4 fermions (3 up, 1 down) with Coulomb, linear and harmonic forces in 2D

In the 2D continuum (ħ = 1), 4 fermions (3 up, 1 down) have H = Σ pᵢ²/2 + Σ (−1/rᵢⱼ + rᵢⱼ + rᵢⱼ²), with 6 pairs. Bound the lowest energy E at zero total momentum.

Final and intermediate bounds are rounded outwards (lower ones down, upper ones up), with their coefficients rounded in the safe direction. Gaps come from the printed numbers.

1. Hall and Post's identity. At zero total momentum Σ pᵢ² = Σ (pᵢ − pⱼ)²/4, so H is 1/2 of a sum over pairs of h = −∇² − 2/r + 2r + 2r². Total spin at least 1 makes at least 3·4·2/8 + 1 = 4 of the 6 pairs triplets on average, and those are odd in r. Odd levels lie higher, so that least number is the worst case.

2. A Coulomb envelope. Positive powers of r are convex in 1/r, so they lie above their tangents, and −∇² − g/r ≥ −g²/(2ℓ + 1)² at angular momentum ℓ.
Touching at r = 0.2, h ≥ −∇² + 1.04 − 2.112/r ≥ 1.04 − 2.112²/1 ≥ −3.421 for even pairs.
Touching at r = 0.8, h ≥ −∇² + 7.04 − 5.328/r ≥ 7.04 − 5.328²/9 ≥ 3.885 for odd pairs.
So E ≥ (−3.421) + 2·3.885 ≥ 4.34.

3. Local energies. If φu > 0 and Q = r(h − ε)(φu)/φ ≥ 0, then h ≥ ε at that angular momentum, by Barta's inequality. The polynomial u is the series solution of Q = 0, cut off and rounded down.
Even pairs are lowest at ℓ = 0.
ε = −2.69, φ = exp(−2.3r − 0.35r²): Q = −ru″ − (1 − 4.6r − 1.4r²)u′ + (0.3 − 1.2r − 1.22r² + 1.51r³)u.
Then u = 1 + 0.3r gives Q ≥ 0.27r − 1.16r² + 1.14r³ + 0.453r⁴ ≥ r(r − 0.41)²(1.51 + 0.453r), term by term.
ε = −2.61, φ = exp(−2.9r − 0.35r²): Q = −ru″ − (1 − 5.8r − 1.4r²)u′ + (0.9 − 4.4r − 2.06r² + 1.51r³)u.
Then u = 1 + 0.9r + 0.407r² gives Q ≥ 0.002r + 0.3275r² − 0.9952r³ + 0.5205r⁴ + 0.6145r⁵ ≥ r²(r − 0.51)²(1.14 + 0.6145r), term by term.
Odd pairs are lowest at ℓ = 1.
ε = 5.19, φ = r·exp(−1.4r − 0.56r²): Q = −ru″ − (3 − 2.8r − 2.24r²)u′ + (2.2 − 2.67r − 1.136r² + 0.7456r³)u.
Then u = 1 + 0.733r gives Q ≥ 0.001 + 0.995r − 1.452r² − 0.08709r³ + 0.5465r⁴ ≥ r(r − 0.9958)²(1.0013 + 0.5465r), term by term.
ε = 5.26, φ = r·exp(−1.7r − 0.56r²): Q = −ru″ − (3 − 3.4r − 2.24r²)u′ + (3.1 − 3.67r − 1.808r² + 0.7456r³)u.
Then u = 1 + 1.03r + 0.378r² gives Q ≥ 0.01 + 0.001r + 0.4613r² − 0.8105r³ + 0.08454r⁴ + 0.2818r⁵ ≥ r²(r − 0.885)²(0.5833 + 0.2818r), term by term.
ε = 5.289, φ = r·exp(−2r − 0.56r²): Q = −ru″ − (3 − 4r − 2.24r²)u′ + (4 − 4.809r − 2.48r² + 0.7456r³)u.
Then u = 1 + 1.333r + 0.7318r² + 0.1918r³ gives Q ≥ 0.001 + 0.0006r + 0.000123r² + 0.26779r³ − 0.45445r⁴ + 0.069966r⁵ + 0.14300r⁶ ≥ r³(r − 0.8790)²(0.32136 + 0.14300r), term by term.
The first polynomials give E ≥ (−2.69) + 2·5.19 = 7.69, and the last E ≥ (−2.61) + 2·5.289 ≥ 7.96.

4. A trial state. Fill the unit oscillator's orbitals, labelled by right and left circular quanta: (0,0) (1,0) (0,1) for spin up; (0,0) for spin down. The pair distribution follows from the form factors ⟨a|e^(ik·r)|b⟩, quoted without e^(−x/2), where x = k²/2. Each mode contributes the Laguerre polynomial Lₙ(y) on the diagonal, and the squared modulus (m!/n!)y^(n−m)[Lₘ^(n−m)(y)]² between m < n quanta, with y = x/2. The squared form factors between different orbitals are x/2 for (0,0)(1,0), (0,0)(0,1); x²/4 for (1,0)(0,1).
The diagonal form factors sum to 4 − x, whose square is 16 − 8x + x².
Exchange removes the sum of all squared moduli, 3 + x² (spin up) and 1 (spin down).
Halving the rest, Σ⟨e^(ik·rᵢⱼ)⟩ = (6 − 4x)e^(−x). By Fourier transformation, xʲe^(−x) adds to ⟨rˢ⟩ the Gaussian's value times (−s/2)(1 − s/2)…(j − 1 − s/2).
In Σ⟨1/rᵢⱼ⟩ the powers of x count as 1, 1/2 times √(π/2), which gives (6 − 2)·√(π/2) ≥ 5.0132.
In Σ⟨rᵢⱼ⟩ the powers of x count as 1, −1/2 times √(π/2), which gives (6 + 2)·√(π/2) ≤ 10.027.
In Σ⟨rᵢⱼ²⟩ the powers of x count as 1, −1 times 2, which gives (6 + 4)·2 = 20.
No particle can lose a quantum, so the centre of mass is in its ground state, and the relative motion has the oscillator energy 2 + 3 = 5, half of it kinetic.

5. The upper bound. Stretching that state by t gives ⟨H⟩ ≤ 5/(2t²) − 5.0132/t + 10.027t + 20t². At t = 0.46, E ≤ 9.77.

Result: 7.96 ≤ E ≤ 9.77. Relative to the trial state's kinetic energy, (5/2)/0.46² ≈ 11.8, the gaps are 46.0% (Coulomb envelope), 17.6% (first polynomial) and 15.3% (last polynomial). The pair's numerical solution, which guided each ε, would give 8.07 (uncertified).